Which operators carry a lower bound: 6 electrons in 6 orbitals of propionitrile with its C3–N bond stretched to 1.35 Å

Propionitrile (C₃H₅N, SMILES CCC#N, with its heavy atoms numbered from the left), with its C3–N bond stretched from 1.14 to 1.35 Å. Its heavy atoms lie in the xy plane. We keep 6 electrons in 6 localized RHF/6-31G orbitals, and freeze the other 24. Filled in the mean field: 1 = sp(N), 2 = π(C3–N), 3 = πz(C3–N). Empty: 4 = πz*(C3–N), 5 = π*(C3–N), 6 = σ*(C3–N).

Let a_p and b_p remove an up and a down electron from orbital p, and E_pq = a_p†a_q + b_p†b_q. Then H = Σ h_pq E_pq + ½ Σ (pq|rs) (E_pq E_rs − δ_qr E_ps) is defined by these rounded integrals, with h_pq = h_qp and (pq|rs) = (qp|rs) = (rs|pq). Any others are set to zero. That can drop small repulsion integrals. With that and the rounding, this H is only a model of the active space. Energies are in millihartree.
h11 = −3256, h22 = −2685, h33 = −2687, h44 = −2388, h55 = −2395, h66 = −2357, h12 = 1, h16 = 23, h25 = 427, h34 = 427, h56 = −2
(11|11) = 757, (11|22) = 477, (11|33) = 478, (11|44) = 471, (11|55) = 472, (11|66) = 529, (22|22) = 486, (22|33) = 448, (22|44) = 457, (22|55) = 494, (22|66) = 533, (33|33) = 487, (33|44) = 493, (33|55) = 458, (33|66) = 533, (44|44) = 529, (44|55) = 488, (44|66) = 554, (55|55) = 530, (55|66) = 555, (66|66) = 714
(12|12) = 55, (13|13) = 55, (14|14) = 58, (15|15) = 59, (16|16) = 46, (23|23) = 19, (24|24) = 15, (25|25) = 161, (26|26) = 30, (34|34) = 160, (35|35) = 15, (36|36) = 30, (45|45) = 21, (46|46) = 43, (56|56) = 43
(11|16) = 63, (11|25) = −183, (11|34) = −183, (22|16) = −28, (22|25) = −43, (22|34) = −38, (33|16) = −28, (33|25) = −38, (33|34) = −44, (44|16) = −31, (44|25) = −8, (44|34) = −7, (55|16) = −31, (55|25) = −8, (55|34) = −9, (66|16) = −48, (66|25) = −39, (66|34) = −39
(12|15) = −55, (12|26) = −14, (12|56) = 15, (13|14) = −55, (13|36) = −14, (13|46) = 15, (14|36) = 8, (14|46) = −22, (15|26) = 8, (15|56) = −23, (16|25) = −24, (16|34) = −24, (23|24) = −3, (23|35) = −3, (23|45) = 18, (24|35) = 15, (25|34) = 130

E₀ is the lowest energy of this finite-basis H for 6 electrons with total spin 0. ⟨H⟩ is linear in the moments γ_pq = ⟨E_pq⟩ and Γ(pq|rs) = ⟨E_pq E_rs⟩ − δ_qr γ_ps, the spin-free one- and two-electron reduced density matrices (RDMs). As H is real, we can take the state to be real, with γ_pq = γ_qp and Γ(pq|rs) = Γ(rs|pq) = Γ(qp|sr). Minimizing ⟨H⟩ over all values of the moments that meet a chosen set of necessary conditions is a semidefinite program, and gives a lower bound (the variational 2-RDM method, or bootstrap).

Our operators are the excitations E_pq, the triplet excitations M_pq = √6 b_p†a_q, the singlet pairs S_pq = b_q a_p + b_p a_q, the triplet pairs T_pq = √6 a_q a_p, the hole pairs S† and T†, and c_p = √2 a_p and c†. The square roots only clear fractions. Averaging a state over all directions of its spin leaves γ and Γ unchanged, so we always do so, for trial states too. Then γ and Γ determine the averages of our operators' products. Normal ordering gives
⟨E_pq†E_rs⟩ = δ_pr γ_qs + Γ(qp|rs)
⟨M_pq†M_rs⟩ = 3δ_pr γ_qs − Γ(qp|rs) − 2Γ(qs|rp)
⟨S_pq†S_rs⟩ = Γ(pr|qs) + Γ(ps|qr)
⟨T_pq†T_rs⟩ = Γ(pr|qs) − Γ(ps|qr)
For holes, add 2δ_pq w_rs + 2δ_rs w_pq − δ_ps w_rq − δ_rq w_ps to each Γ(pq|rs), where w = δ − γ.

The N-representability conditions that we impose are:
- Sum rules, two for the number of electrons and one for the total spin: R = Σ γ_pp − 6, R_pq = Σ_r Γ(pq|rr) − 5γ_pq and V_pq = Σ_r Γ(pr|rq) + γ_pq are zero.
- Box bounds: 0 ≤ γ_pp ≤ 2, 0 ≤ Γ(pp|qq) ≤ 4, and any other γ is within ±1 and Γ within ±2.
- ⟨A†A⟩ ≥ 0 for each single operator A above.
- The square O†O has ⟨O†O⟩ ≥ 0 for every real combination O of the operators in a chosen basis, so that their moment matrix ⟨A†B⟩ is positive semidefinite. It has a block for each type of operator, and the constant 1 counts as type E. Complete blocks give the P (S, T), Q (S†, T†) and G (E, M) conditions.

This H is small enough to diagonalize, so we do that first. To make a trial state, we take the main kets of the exact lowest state, and optimize and round their amplitudes. This trial state, which we don't normalize, gives an upper bound. In its kets, pq creates the singlet pair a_p†b_q† + a_q†b_p†, and pp creates a_p†b_p†.
ψ = 100|11 22 33⟩ − 17|11 22 44⟩ − 17|11 33 55⟩ + 7|11 44 55⟩ − 6|11 25 34⟩ + 4|11 23 45⟩ − 4|22 33 44⟩ − 4|22 33 55⟩ + 2|11 22 34⟩ − 2|11 22 55⟩ − 2|11 33 44⟩ − 2|22 33 66⟩ − |11 22 66⟩ − |11 33 66⟩ − |14 22 36⟩ − |15 26 33⟩ + |22 34 55⟩ + |25 33 44⟩
Its energy is U ≈ −10279.005, and its correlation energy, counted from its first ket, is 107. The orbitals hold 1.99, 1.91, 1.91, 0.09, 0.09 and 0.00 electrons, each rounded separately. By the gap we mean U minus the lower bound, and by a gain or loss a rise or fall of the lower bound. We also use E₀ to judge our progress and decide when to stop.

We start with all 157 operators in the basis. The bound is then −10287.08, and the gap is 8.07. Adding the T1 and T2 conditions as well, ⟨O†O + OO†⟩ ≥ 0 for every cubic O, would leave 3.08. The question is which of our operators the bound needs, if we let the gap grow to a limit of about 41. Choices are made before rounding, and ties or very near ties are broken arbitrarily. Gains, losses and computed bounds follow from the rounded gaps, so a very small gain or loss shows as zero. Moments, matrix entries, weights and other diagnostics are each rounded from unrounded values, so they can disagree in the last digits, or show as zero when small. Numbers are computed in floating point unless they are called proved. Proved bounds are rounded outwards, and the windows between them come from the printed numbers, as do percentages. By the minimizer we mean the optimal moments, taken near their analytic centre if they aren't unique.

Leaving aside the smallest blocks:
block | operators | gap without it | gap with no other block
E | 37 | 321 | 82.9
M | 36 | 11.19 | 860
S | 21 | 11.82 | 2985
S† | 21 | 19.21 | 2787
T | 15 | 8.20 | 6737
T† | 15 | 8.07 | 6656

The dual solution is a certificate: it writes ⟨H⟩ as the bound plus nonnegative terms, such as weighted squares. A term's slack is its value in ψ, so the slacks add up to the gap and show where the bound, or ψ, falls short. In a tight certificate, an operator's square can therefore have a large weight only if the operator nearly annihilates ψ. A certificate's split into squares isn't unique, so squares that we quote in different places can come from different splits.

These are some of the certificate's main squares:
weight | operator | slack
205 | E34 + 0.62 E25 + 0.29 E52 + 0.42 + … | 2.3
196 | S11† + 0.24 S16† − 0.12 S25† − 0.12 S34† + … | 0.2
125 | E25 + 0.22 E44 + 0.18 E43 + 0.25 + … | 1.2
98 | M44 + M55 + 0.98 M33 + 0.97 M22 + … | 0.4
62 | S66 − 0.38 S16 + 0.27 S44 + 0.27 S55 + … | 0.3
34 | E35 − 0.84 E45 − 0.79 E32 + 0.47 E54 + … | 0.3
7.6 | M34 + 0.97 M25 + 0.27 M22 + 0.26 M33 + … | 0.1
6.6 | S22† + 0.99 S33† + 0.2 S55† + 0.2 S44† + … | 0.1
To see why E34 and E52 go together, note that E34|11 25 34⟩ = 2 E52|11 22 33⟩ and E34|11 23 45⟩ = −E52|11 22 33⟩. In ψ, |11 25 34⟩, |11 23 45⟩ and |11 22 33⟩ have amplitudes −6, 4 and 100, so they cancel in E34 + 0.16 E52. Its square averages to 0.060 in ψ, against 0.11 for E34 alone.
Since S11† puts an electron into the nearly full sp(N), it nearly annihilates ψ, and its square averages to only 0.015 there.
Note that E25|11 25 34⟩ = 2 E43|11 22 33⟩ and E25|11 23 45⟩ = −E43|11 22 33⟩. In ψ, |11 25 34⟩, |11 23 45⟩ and |11 22 33⟩ have amplitudes −6, 4 and 100, so they cancel in E25 + 0.16 E43. Its square averages to 0.058 in ψ, against 0.11 for E25 alone.

We first remove the whole of blocks T†, c and c†, which leaves a gap of 8.07. We then try removing each operator in turn, and drop E66, M11, M23, M26, M32, M36, M45, M54, M62, M63, S12, S13, S14, S15, S23, S24, S25, S26, S34, S35, S36, S45, S46, S56, S23†, S24†, S26†, S35†, S36†, S45†, S46†, S56†, T12, T13, T14, T15, T23, T24, T26, T35, T36, T45, T46 and T56, which add little. That leaves a gap of 8.26. From here we remove one operator at a time. Removing an operator is like adding an infinite ε to its diagonal entry in the moment matrix. As ε grows, the bound falls at the rate Z, the operator's diagonal entry in the certificate's Gram matrix. But Z shrinks as other operators take over, at first over the range r = −Z/(dZ/dε). So Zr is a rough guide to the loss. It is usually too low, and far too low if the others can't take over fully. One extra solve gives Z and r for every operator, from the interior-point solver's Hessian on the central path at a barrier weight of gap/200. The first time, we try every removal by solving again. After that we try the four with the least Zr, five at random, and those that lost least when last tried. We take the one that loses least, and the tables show it with a random sample of the others that we tried.

Next we remove these, with the gap after each: S13† → 8.30; S14† → 8.30; S12† → 8.33; S15† → 8.33; M42 → 8.40; M35 → 8.45; S16† → 8.50; M56 → 8.55; S16 → 8.59; M46 → 8.64; E53 → 8.71; E31 → 8.79; E21 → 8.84.

With 73 operators left, the gap is 8.84. We try 13 removals, and show 7.
operator | Z | r | Zr | loss
E42 | 0.045 | 1.4 | 0.063 | 0.13
E64 | 1.2 | 0.090 | 0.11 | 0.25
M14 | 30 | 0.036 | 1.1 | 0.38
M15 | 26 | 0.035 | 0.91 | 0.36
M34 | 17 | 0.13 | 2.2 | 6.47
M65 | 0.66 | 0.24 | 0.16 | 0.15
S11† | 101 | 0.036 | 3.6 | 15.43
We remove E42, which moves an electron from π(C3–N) to πz*(C3–N).
The new minimizer has Γ(35|53) = −0.106 (−0.083 in ψ; coefficient 15 in ⟨H⟩, counting every term with this moment). For A = E35 and B = E42,
⟨A†A⟩ = γ55 + Γ(35|53) = 0.0022
⟨A†B⟩ = Γ(24|35) = 0.093, ⟨B†B⟩ = γ22 + Γ(24|42) = 1.79
So O = A − 0.05B has ⟨O†O⟩ = −0.0026, against 0.011 in ψ.

Next we remove M64, which leaves a gap of 9.10.

With 71 operators left, the gap is 9.10. We try 12 removals, and show 8.
operator | Z | r | Zr | loss
E12 | 12 | 0.010 | 0.12 | 56.3
E15 | 22 | 0.024 | 0.53 | 19.94
E64 | 1.3 | 0.090 | 0.12 | 0.23
E65 | 1.2 | 0.088 | 0.11 | 0.23
M22 | 58 | 0.021 | 1.2 | 1.77
M24 | 9.4 | 0.16 | 1.5 | 0.67
M51 | 0.076 | 2.8 | 0.21 | 0.16
M65 | 0.64 | 0.23 | 0.15 | 0.12
We remove M65, which moves an electron from π*(C3–N) to σ*(C3–N) and flips its spin.
The new minimizer has γ22 = 1.894 (1.909 in ψ) and Γ(11|25) = 0.010 (−0.012 in ψ; coefficient −366 in ⟨H⟩). For A = M12, B = M15, C = M21 and D = M65,
⟨A†A⟩ = 3γ22 − 2Γ(11|22) − Γ(12|21) = 0.02267
⟨A†B⟩ = 3γ25 − 2Γ(11|25) − Γ(12|51) = −0.00946, ⟨B†B⟩ = 3γ55 − 2Γ(11|55) − Γ(15|51) = 0.0225
⟨A†C⟩ = −3Γ(12|12) = −0.0582, ⟨B†C⟩ = −3Γ(12|15) = −0.0108, ⟨C†C⟩ = 3γ11 − 2Γ(11|22) − Γ(12|21) = 0.305
⟨A†D⟩ = −Γ(12|56) − 2Γ(16|52) = 0.0437, ⟨B†D⟩ = −Γ(15|56) − 2Γ(16|55) = 0.0044, ⟨C†D⟩ = −Γ(12|65) − 2Γ(15|62) = −0.0046, ⟨D†D⟩ = 3γ55 − 2Γ(55|66) − Γ(56|65) = 0.322
So O = A + 0.5B + 0.2C − 0.14D has ⟨O†O⟩ = −0.00069, against 0.017 in ψ.

With 70 operators left, the gap is 9.22. We try 11 removals, and show 8.
operator | Z | r | Zr | loss
1 | 235 | 0.00050 | 0.12 | 0.52
E12 | 13 | 0.0089 | 0.12 | 56.3
M21 | 1.2 | 0.19 | 0.23 | 0.10
M22 | 61 | 0.021 | 1.3 | 1.75
M31 | 1.1 | 0.17 | 0.19 | 0.11
M51 | 0.066 | 2.6 | 0.17 | 0.10
M55 | 68 | 0.031 | 2.1 | 2.47
S11 | 0.23 | 2.3 | 0.53 | 0.72
We remove M51, which moves an electron from sp(N) to π*(C3–N) and flips its spin. That makes E11 matter more: its loss rises from 2.64 to 4.67.
The new minimizer has Γ(11|25) = 0.010 (−0.012 in ψ; coefficient −366 in ⟨H⟩) and Γ(11|55) = 0.201 (0.180 in ψ). For A = M15, B = M12, C = M21 and D = M51,
⟨A†A⟩ = 3γ55 − 2Γ(11|55) − Γ(15|51) = 0.0215
⟨A†B⟩ = 3γ25 − 2Γ(11|25) − Γ(12|51) = −0.0134, ⟨B†B⟩ = 3γ22 − 2Γ(11|22) − Γ(12|21) = 0.0246
⟨A†C⟩ = −3Γ(12|15) = −0.011, ⟨B†C⟩ = −3Γ(12|12) = −0.063, ⟨C†C⟩ = 3γ11 − 2Γ(11|22) − Γ(12|21) = 0.31
⟨A†D⟩ = −3Γ(15|15) = 0.273, ⟨B†D⟩ = −3Γ(12|15) = −0.011, ⟨C†D⟩ = −2Γ(11|25) − Γ(12|51) = −0.02, ⟨D†D⟩ = 3γ11 − 2Γ(11|55) − Γ(15|51) = 5.66
So O = A + 0.9B + 0.2C − 0.05D has ⟨O†O⟩ = −0.0091, against 0.010 in ψ.

Next we remove these, with the gap after each: M21 → 9.32; M12 → 9.32; M15 → 9.32; M31 → 9.34; M14 → 9.34; M41 → 9.34; M13 → 9.34.

With 62 operators left, the gap is 9.34. We try 10 removals, and show 7.
operator | Z | r | Zr | loss
E11 | 51 | 0.079 | 4.0 | 486
E12 | 17 | 0.0083 | 0.14 | 57.4
E32 | 27 | 0.020 | 0.54 | 0.44
E33 | 13 | 0.011 | 0.14 | 0.18
E55 | 17 | 0.012 | 0.20 | 1.57
E62 | 0.25 | 1.4 | 0.35 | 0.51
S22 | 0.73 | 1.4 | 1.0 | 2.56
We remove E33, which counts the electrons in πz(C3–N). That makes the constant matter more: its loss rises from 2.24 to 25.3.
The new minimizer has Γ(33|56) = −0.012 (0.000 in ψ; coefficient 0 in ⟨H⟩) and γ44 = 0.110 (0.094 in ψ). For A = E56, B = E33, C = E44 and D = 1,
⟨A†A⟩ = γ66 + Γ(56|65) = 0.002
⟨A†B⟩ = Γ(33|56) = −0.012, ⟨B†B⟩ = γ33 + Γ(33|33) = 3.752
⟨A†C⟩ = Γ(44|56) = −0.004, ⟨B†C⟩ = Γ(33|44) = 0.036, ⟨C†C⟩ = γ44 + Γ(44|44) = 0.181
⟨A†D⟩ = γ56 = 0.0031, ⟨B†D⟩ = γ33 = 1.894, ⟨C†D⟩ = γ44 = 0.110, ⟨D†D⟩ = 1
So O = A + 0.5B + 0.5C − D has ⟨O†O⟩ = −0.023, against 0.0041 in ψ.

With 61 operators left, the gap is 9.52. We try 11 removals, and show 8.
operator | Z | r | Zr | loss
1 | 402 | 0.0063 | 2.5 | 25.3
E12 | 16 | 0.0085 | 0.14 | 57.3
E13 | 14 | 0.012 | 0.17 | 56.4
E34 | 198 | 1.0 | 198 | 279.7
E46 | 84 | 0.014 | 1.2 | 20.8
E64 | 1.5 | 0.088 | 0.13 | 0.23
E65 | 1.2 | 0.090 | 0.11 | 0.25
S22 | 0.74 | 1.5 | 1.1 | 2.52
We remove E64, which moves an electron from πz*(C3–N) to σ*(C3–N).
The new minimizer has Γ(36|46) = −0.038 (0.00 in ψ; coefficient 0 in ⟨H⟩), γ44 = 0.11, γ66 = 0.006, Γ(36|63) = 0.000, Γ(36|64) = 0.001, Γ(46|46) = 0.014 and Γ(46|64) = −0.005. For O = E36 − 0.6 E46 + 0.4 E64,
⟨O†O⟩ = [γ66 + Γ(36|63)] + 0.36[γ66 + Γ(46|64)] + 0.16[γ44 + Γ(46|64)] − 1.2Γ(36|64) + 0.8Γ(36|46) − 0.48Γ(46|46) = 0.0060 + 0.0004 + 0.0168 − 0.0012 − 0.0304 − 0.0067 = −0.0151, against 0.014 in ψ.

With 60 operators left, the gap is 9.75. We try 11 removals, and show 7.
operator | Z | r | Zr | loss
E13 | 13 | 0.013 | 0.17 | 56.4
E51 | 0.55 | 1.8 | 1.0 | 1.60
E54 | 21 | 0.015 | 0.32 | 1.50
E56 | 65 | 0.013 | 0.85 | 21.8
E65 | 1.3 | 0.092 | 0.12 | 0.27
M33 | 82 | 0.037 | 3.0 | 2.92
M61 | 0.066 | 3.9 | 0.26 | 0.31
We remove E65, which moves an electron from π*(C3–N) to σ*(C3–N).
The new minimizer has Γ(26|56) = −0.043 (0.00 in ψ; coefficient 0 in ⟨H⟩), γ55 = 0.110, γ66 = 0.007, Γ(26|62) = 0.000 and Γ(56|65) = −0.005. For O = E26 + 0.4 E65,
⟨O†O⟩ = [γ66 + Γ(26|62)] + 0.16[γ55 + Γ(56|65)] + 0.8Γ(26|56) = 0.0070 + 0.0168 − 0.0344 = −0.0106, against 0.016 in ψ.

With 59 operators left, the gap is 10.02. We try 11 removals, and show 7.
operator | Z | r | Zr | loss
E13 | 12 | 0.013 | 0.16 | 56.5
E62 | 0.37 | 1.5 | 0.56 | 1.26
E63 | 0.36 | 1.6 | 0.58 | 1.31
M25 | 17 | 0.13 | 2.2 | 65.5
M43 | 0.80 | 3.0 | 2.4 | 7.64
M61 | 0.070 | 3.8 | 0.27 | 0.30
S55 | 11 | 0.058 | 0.64 | 66.4
We remove M61, which moves an electron from sp(N) to σ*(C3–N) and flips its spin.

With 58 operators left, the gap is 10.32. We try 15 removals, and show 6.
operator | Z | r | Zr | loss
E23 | 19 | 0.014 | 0.27 | 0.41
E32 | 27 | 0.019 | 0.51 | 0.42
E43 | 22 | 3.1 | 68 | 98.2
E45 | 30 | 0.019 | 0.57 | 1.41
S11 | 0.28 | 2.3 | 0.64 | 0.81
S44† | 1.4 | 2.5 | 3.5 | 7.57
We remove E23, which moves an electron from πz(C3–N) to π(C3–N).
The new minimizer has Γ(13|32) = 0.14 (0.00 in ψ; coefficient 0 in ⟨H⟩), γ33 = 1.89, Γ(13|31) = −1.89 and Γ(23|32) = −1.78. For O = E13 − 0.7 E23,
⟨O†O⟩ = [γ33 + Γ(13|31)] + 0.49[γ33 + Γ(23|32)] − 1.4Γ(13|32) = 0.000 + 0.054 − 0.196 = −0.142, against 0.052 in ψ.

With 57 operators left, the gap is 10.73. We try 13 removals, and show 7.
operator | Z | r | Zr | loss
E12 | 21 | 0.012 | 0.25 | 57.3
E14 | 35 | 0.027 | 0.95 | 89.3
E32 | 47 | 0.26 | 12 | 9.63
E54 | 1.8 | 0.19 | 0.34 | 1.52
M24 | 10 | 0.17 | 1.7 | 0.80
M53 | 0.22 | 2.4 | 0.53 | 0.80
S11 | 0.29 | 2.3 | 0.67 | 0.87
We remove M24, which moves an electron from πz*(C3–N) to π(C3–N) and flips its spin.
The new minimizer has Γ(22|44) = 0.22 (0.14 in ψ). For A = M24 and B = M53,
⟨A†A⟩ = 3γ44 − 2Γ(22|44) − Γ(24|42) = 0
⟨A†B⟩ = −Γ(24|35) − 2Γ(25|34) = 0.71, ⟨B†B⟩ = 3γ33 − 2Γ(33|55) − Γ(35|53) = 5.34
So O = A − 0.1B has ⟨O†O⟩ = −0.089, against 0.023 in ψ.

Next we remove M53, which leaves a gap of 11.53.

With 55 operators left, the gap is 11.53. We try 12 removals, and show 8.
operator | Z | r | Zr | loss
E12 | 19 | 0.014 | 0.27 | 57.1
E15 | 29 | 0.023 | 0.67 | 93.2
E24 | 39 | 0.021 | 0.82 | 2.73
E52 | 23 | 3.2 | 74 | 127.0
E54 | 1.7 | 0.22 | 0.37 | 1.53
S11 | 0.29 | 2.3 | 0.67 | 0.86
S33 | 0.74 | 1.8 | 1.3 | 3.26
S55 | 7.3 | 0.075 | 0.55 | 66.8
We remove S11, which takes a singlet pair from sp(N).
The new minimizer has Γ(16|16) = −0.082 (−0.04 in ψ; coefficient 46 in ⟨H⟩), Γ(26|26) = −0.057 (−0.02 in ψ; coefficient 30 in ⟨H⟩), Γ(36|36) = −0.056 (−0.02 in ψ; coefficient 30 in ⟨H⟩), Γ(11|11) = 1.98, Γ(12|12) = 0.03, Γ(13|13) = 0.02, Γ(22|22) = 1.86, Γ(23|23) = 0.02, Γ(33|33) = 1.85 and Γ(66|66) = 0.0034. For O = S66 + 0.04 S11 + 0.03 S22 + 0.03 S33,
⟨O†O⟩ = 2Γ(66|66) + 0.0032Γ(11|11) + 0.0018Γ(22|22) + 0.0018Γ(33|33) + 0.16Γ(16|16) + 0.12Γ(26|26) + 0.12Γ(36|36) + 0.0048Γ(12|12) + 0.0048Γ(13|13) + 0.0036Γ(23|23) = 0.0198 (diagonal) − 0.0264 (cross terms) = −0.0066, against 0.0053 in ψ.

Next we remove these, with the gap after each: T16 → 13.68; E54 → 15.03.

With 52 operators left, the gap is 15.03. We try 12 removals, and show 8.
operator | Z | r | Zr | loss
E35 | 18 | 0.015 | 0.27 | 0.80
E55 | 37 | 0.094 | 3.5 | 7.35
E62 | 0.37 | 1.3 | 0.48 | 1.07
E63 | 0.40 | 1.2 | 0.48 | 0.79
M25 | 18 | 0.16 | 2.9 | 67.2
M43 | 1.0 | 3.8 | 3.8 | 9.96
M52 | 1.0 | 3.7 | 3.7 | 9.91
S34† | 17 | 0.14 | 2.4 | 32.4
We remove E63, which moves an electron from πz(C3–N) to σ*(C3–N).
The new minimizer has Γ(36|46) = −0.159 (0.00 in ψ; coefficient 0 in ⟨H⟩), γ33 = 1.89, γ66 = 0.010, Γ(36|63) = 0.00 and Γ(46|64) = −0.009. For O = E46 + 0.1 E63,
⟨O†O⟩ = [γ66 + Γ(46|64)] + 0.01[γ33 + Γ(36|63)] + 0.2Γ(36|46) = 0.0010 + 0.0189 − 0.0318 = −0.0119, against 0.021 in ψ.

Next we remove these, with the gap after each: E35 → 16.50; E62 → 17.17.

With 49 operators left, the gap is 17.17. We try 13 removals, and show 5.
operator | Z | r | Zr | loss
E24 | 47 | 0.032 | 1.5 | 0.89
E34 | 181 | 0.93 | 168 | 316
E51 | 1.1 | 2.7 | 3.0 | 2.70
S22† | 12 | 0.059 | 0.71 | 134.4
T25 | 2.0 | 0.057 | 0.11 | 11.84
We remove E24, which moves an electron from πz*(C3–N) to π(C3–N).
The new minimizer has Γ(24|54) = −0.22 (0.00 in ψ; coefficient 0 in ⟨H⟩), γ44 = 0.11, γ55 = 0.11, Γ(24|42) = −0.11 and Γ(45|54) = 0.01. For O = E24 + 0.8 E45,
⟨O†O⟩ = [γ44 + Γ(24|42)] + 0.64[γ55 + Γ(45|54)] + 1.6Γ(24|54) = 0.00 + 0.08 − 0.35 = −0.27, against 0.071 in ψ.

Next we remove E22, which leaves a gap of 19.07.

With 47 operators left, the gap is 19.07. We try 13 removals, and show 6.
operator | Z | r | Zr | loss
E13 | 12 | 0.029 | 0.35 | 116.0
E16 | 98 | 0.037 | 3.6 | 129.9
E41 | 1.2 | 2.5 | 3.0 | 3.22
E43 | 23 | 2.7 | 62 | 122.8
E61 | 0.78 | 2.1 | 1.6 | 2.79
S44† | 1.8 | 4.3 | 7.7 | 11.8
We remove E61, which moves an electron from sp(N) to σ*(C3–N).
The new minimizer has Γ(16|34) = 0.13 (0.02 in ψ; coefficient −48 in ⟨H⟩) and Γ(16|25) = 0.13 (0.02 in ψ; coefficient −48 in ⟨H⟩). For A = E16, B = E43, C = E52 and D = E61,
⟨A†A⟩ = γ66 + Γ(16|61) = 0.0187
⟨A†B⟩ = Γ(16|34) = 0.134, ⟨B†B⟩ = γ33 + Γ(34|43) = 1.91
⟨A†C⟩ = Γ(16|25) = 0.133, ⟨B†C⟩ = Γ(25|43) = 0.12, ⟨C†C⟩ = γ22 + Γ(25|52) = 1.90
⟨A†D⟩ = Γ(16|16) = −0.108, ⟨B†D⟩ = Γ(16|43) = −0.05, ⟨C†D⟩ = Γ(16|52) = −0.05, ⟨D†D⟩ = γ11 + Γ(16|61) = 1.98
So O = A − 0.06B − 0.06C + 0.05D has ⟨O†O⟩ = −0.0040, against 0.013 in ψ.

With 46 operators left, the gap is 21.86. We try 13 removals, and show 6.
operator | Z | r | Zr | loss
E13 | 13 | 0.034 | 0.44 | 116.0
E41 | 1.4 | 2.9 | 4.1 | 4.25
E51 | 1.4 | 3.0 | 4.2 | 4.51
M66 | 78 | 0.083 | 6.5 | 5.68
S66† | 1.1 | 14 | 15 | 90.1
T34 | 8.4 | 0.024 | 0.20 | 11.9
We remove E41, which moves an electron from sp(N) to πz*(C3–N).

With 45 operators left, the gap is 26.11. We try 12 removals, and show 6.
operator | Z | r | Zr | loss
E12 | 23 | 0.053 | 1.2 | 117.4
E51 | 1.2 | 1.5 | 1.8 | 2.22
M16 | 57 | 0.20 | 11 | 203.6
M55 | 84 | 0.076 | 6.4 | 7.4
S34† | 26 | 0.17 | 4.4 | 363
T25 | 3.6 | 0.048 | 0.17 | 12.0
We remove E51, which moves an electron from sp(N) to π*(C3–N).

Next we remove S33, which leaves a gap of 34.2.

With 43 operators left, the gap is 34.2. We try 12 removals, and show 7.
operator | Z | r | Zr | loss
E36 | 32 | 0.047 | 1.5 | 97.8
M22 | 72 | 0.079 | 5.7 | 5.3
M33 | 78 | 0.056 | 4.4 | 5.8
S22 | 1.0 | 2.9 | 2.9 | 6.6
S44 | 4.3 | 0.19 | 0.82 | 61.1
S22† | 11 | 0.13 | 1.4 | 164.8
T25 | 2.7 | 0.080 | 0.22 | 11.9
We remove M22, which flips the spin in π(C3–N). That makes E11 matter more: its loss rises from 863 to 1582.

Every removal that we try now would take the gap past our limit, so we stop. A check of all the removals shows that the cheapest, of M33, would raise it to 41.1. We end with these 42 operators, for which the bound is −10318.5 and the gap is 39.5:
Block E: 1, E11, E12, E13, E14, E15, E16, E25, E26, E32, E34, E36, E43, E44, E45, E46, E52, E55, E56
Block M: M16, M25, M33, M34, M43, M44, M52, M55, M66
Block S: S22, S44, S55, S66
Block S†: S11†, S22†, S25†, S33†, S34†, S44†, S55†, S66†
Block T: T25, T34

Losses don't add. Two operators that can stand in for each other lose more together than the sum, and two that need each other lose less. We try a random 40 of the 455 pairs that share an orbital or a block. These are the three that lose most relative to the sum, the two that lose least, and three more at random:
A | B | without A | without B | without both
1 | E14 | 845 | 327 | 1123
E12 | E26 | 125.4 | 97.4 | 166.9
E12 | S22† | 125.4 | 166.6 | 496
E12 | S25† | 125.4 | 362 | 691
E15 | E32 | 131.3 | 5.0 | 137.3
E32 | E45 | 5.0 | 5.0 | 5.0
E34 | S44 | 493 | 57.7 | 530
E45 | M25 | 5.0 | 71.7 | 147.0

For a proof in whole numbers, we take the conditions that we chose, and leave out operators or split blocks wherever that loses little. We then search for whole numbers near their sum-of-squares certificate for 4⟨H⟩, by lattice reduction and simulated annealing, having found nothing good enough for 2⟨H⟩. Each Gram matrix Z below is given by its lower triangle. It is positive semidefinite, since in Gaussian elimination no pivot is negative, and a zero pivot has only zeros beside it, and so Σ Z_AB ⟨A†B⟩ ≥ 0.

1: 1497
E16: −832 901
E25: 744 −126 753
E34: 759 −126 480 669
E11: −771 420 −391 −398 398
E12: 4 0 0 0 0 202
E15: 0 0 0 0 0 −180 186
E26: 0 0 0 0 0 −56 32 121
E56: −8 0 0 0 0 60 −92 20 115
E43: 349 −112 256 225 −182 0 0 0 0 103
E52: 336 −112 213 234 −175 0 0 0 0 93 92
E44: 108 4 80 100 −57 0 0 0 0 33 34 23
E55: 86 6 81 80 −46 0 0 0 0 30 29 15 22
Pivots: 1497, 439, 195, 42, 0.58, 196, 21, 87, 29, 1.1, 0.06, 0.75, 9.0

E13: 282
E14: −208 184
E36: −56 32 155
E46: 60 −88 20 101
Pivots: 282, 31, 141, 23

E32: 226
E45: 178 142
Pivots: 226, 1.8

M16: 325
M25: −30 93
M66: 8 −10 52
M33: 0 −15 −10 44
M34: −30 47 4 7 39
M44: 16 −24 −9 21 −7 18
M55: 18 −29 −5 16 −11 14 18
M43: −16 −19 0 1 −11 4 5 6
M52: −16 −19 0 1 −11 4 5 6 6
Pivots: 325, 90, 51, 39, 5.9, 3.0, 4.6, 0.04, 0

S66: 144
S55: 34 52
S44: 32 11 10
S22: 17 10 4 3
Pivots: 144, 44, 2.6, 0.15

S11†: 458
S34†: −110 162
S33†: 55 6 160
S25†: −110 66 −6 122
S22†: 55 −6 19 17 55
S44†: 58 −3 31 0 11 13
S55†: 59 0 15 −4 16 10 11
S66†: 46 0 30 0 13 11 9 10
Pivots: 458, 136, 151, 84, 38, 0.03, 0.38, 0.06

T34: 51
T25: 6 3
Pivots: 51, 2.3

Single squares, with |O|² = O†O: 236|E35|² + 125|E24|² + 25|M24|² + 288|M11|² + 479|T16|² + 183|T25†|²
Sum rules: −5879 R + 1014 R11 − 224 R16 + 894 R22 − 332 R25 + 898 R33 − 304 R34 + 984 R44 + 966 R55 + 1214 R66 + 50 V11 − 112 V16 − 38 V22 − 80 V25 − 112 V33 − 24 V34 − 2 V44 + 37 V66
Subtract the averages of all these from 4⟨H⟩. For example, these coefficients of 4⟨H⟩ split as follows:
γ25: 3416 = 1858 (E) + 30 (M) − 52 (S†) + 1580 (sum rules)
γ34: 3416 = 1866 (E) + 66 (M) − 12 (S†) + 1496 (sum rules)
Γ(11|34): −1464 = −1160 (E) − 304 (sum rules)
Γ(12|21): 220 = 202 (E) + 12 (sum rules) + 6 (remainder)
Γ(13|31): 220 = 282 (E) − 62 (sum rules)
Γ(23|32): 76 = 226 (E) − 150 (sum rules)
Γ(25|25): 644 = 426 (E) + 114 (M) + 40 (S) + 64 (S†)
Γ(25|34): 1040 = 980 (E) + 60 (M)
Γ(25|43): 1040 = 1146 (E) − 106 (M)
Γ(34|34): 640 = 450 (E) + 66 (M) + 124 (S†)
The remainder is −41265 − 13γ11 + 59Γ(11|66) + 6Γ(12|21) + 6Γ(22|55) + 24Γ(22|66) + 9Γ(33|44) + 61Γ(44|44) + 30Γ(55|66) + 25Γ(66|66), which by the box bounds is at least −41303.
So E₀ ≥ −41303/4. The computed bound was −10318.5, so this shorter proof gives up 7.3.

With the trial state, we have proved −10325.8 ≤ E₀ ≤ −10279.0, a window of 46.8, or 44% of ψ's correlation energy. Our earlier diagonalization gave E₀ ≈ −10280.5, so the lower bound is off by 45.3 and the upper by 1.5.